A two-dimensional donor in a disc with a magnetic field, a flux line and a Robin wall: Temple and Lehmann bounds

In effective atomic units, H = ½(−i∇ + A)² − 1/r acts in the 2D continuum region r < 2, with ∂ψ/∂r = −½ψ at r = 2. The vector potential A_φ = ½r + 0.5/r describes a uniform field B = 1 and a line of 0.5 flux quanta at the centre. States go as e^(imφ). The wave function is regular at r = 0. Enclose E, the lowest level with m = −3. Levels are counted within that sector.

Bounds, including intermediate ones, are rounded outwards (lower ones down, upper ones up). Gaps and percentages come from the printed numbers.

If E < ρ ≤ E₂, the second level, then (H − E)(H − ρ) ≥ 0. That gives Temple's E ≥ ⟨H⟩ − variance/(ρ − ⟨H⟩) whenever ⟨H⟩ < ρ. Here ½(m/r + A_φ)² = 3.125/r² − 1.25 + 0.125r², so the kinetic energy has angular momentum 5/2. A polynomial with one node whose local energy Hψ/ψ is proved to exceed 5.09 shows that E₂ does too. Rounding down, take ρ = 5.

Put r = 2x and write the radial function as r^(5/2) f(x). On 0 < x < 1,
  Hf = [−x f″ − 6f′ − (4 + 10x − 4x³)f]/(8x).
The measure is x⁶ dx, and f needs f′(1) = −(7/2)f(1). The first three basis functions are
  f₁ = 9 − 7x,  Hf₁ = (3/4)/x − 31/4 + (35/4)x + (9/2)x² − (7/2)x³
  f₂ = 11x − 9x²,  Hf₂ = −(33/4)/x + 41/4 − (37/4)x + (45/4)x² + (11/2)x³ − (9/2)x⁴
  f₃ = 13x² − 11x³,  Hf₃ = −91/4 + (53/2)x − (43/4)x² + (55/4)x³ + (13/2)x⁴ − (11/2)x⁵
i, j | ⟨fᵢ, fⱼ⟩ | ⟨fᵢ, Hfⱼ⟩ | ⟨Hfᵢ, Hfⱼ⟩
1, 1 | 319/252 | 2278/3465 | 1685413/2882880
1, 2 | 403/360 | 8887/13860 | 5284091/5765760
2, 2 | 499/495 | 258017/360360 | 2507279/1441440
1, 3 | 1 | 127813/205920 | 575651/480480
2, 3 | 201/220 | 1089433/1441440 | 1155779/480480
3, 3 | 719/858 | 304063/360360 | 28434383/8168160

Alone, f₁ has ⟨H⟩ = 9112/17545 ≈ 0.51935 and variance 0.1921. Subtracting 0.1921/4.481 ≈ 0.04287 gives E ≥ 0.4764.
The 2×2 secular equation ε² − 5.81947ε + 2.59670 ≈ 0 has roots 0.48696 and 5.3326 (rounded up), so E ≤ 0.48696. Lehmann's vector, which maximizes the Temple bound, is near
  f = 7f₁ − 3f₂ = 63 − 82x + 27x²,
  Hf = 30/x − 85 + 89x − (9/4)x² − 41x³ + (27/2)x⁴,
with ⟨H⟩ ≈ 0.486958 and variance 0.004124. Subtracting 0.004124/4.513 ≈ 0.000914 gives E ≥ 0.486044.
The 3×3 secular equation ε³ − 18.91104ε² + 77.14494ε − 33.18050 ≈ 0 has roots 0.48668, 5.1274 and 13.298 (rounded up), so E ≤ 0.48668. Lehmann's vector is near
  f = 4f₁ − f₃ = 36 − 28x − 13x² + 11x³,
  Hf = 3/x − 33/4 + (17/2)x + (115/4)x² − (111/4)x³ − (13/2)x⁴ + (11/2)x⁵,
with ⟨H⟩ ≈ 0.488631 and variance 0.009528. Subtracting 0.009528/4.511 ≈ 0.002112 gives E ≥ 0.48651.

More polynomials close the gap, which is given relative to Δ = E₂ − E ≈ 4.61:
functions | Ritz upper | Temple with Ritz's vector | Lehmann lower | gap/Δ | seconds
1 | 0.520 | 0.476 | 0.476 | 0.0095 | 0.001
2 | 0.48696 | 0.48603 | 0.48614 | 1.8e-4 | 0.002
3 | 0.48668 | 0.48636 | 0.48652 | 3.5e-5 | 0.003
4 | 0.48662099 | 0.48662060 | 0.48662065 | 7.4e-8 | 0.004

At ρ = 5, raising the lower bound from 0.48652 to 0.48662065 closes 63% of the 3-function gap.

Local-energy bounds on the lowest level at five values of m:
m | lower | upper
1 | 1.4129 | 1.4130
0 | −0.1187 | −0.1186
−1 | −0.6187 | −0.6186
−2 | −0.0871 | −0.0870
−3 | 0.4866 | 0.4867
So E lies above the lowest levels of m = 0, −1 and −2, and below every level of m = 1.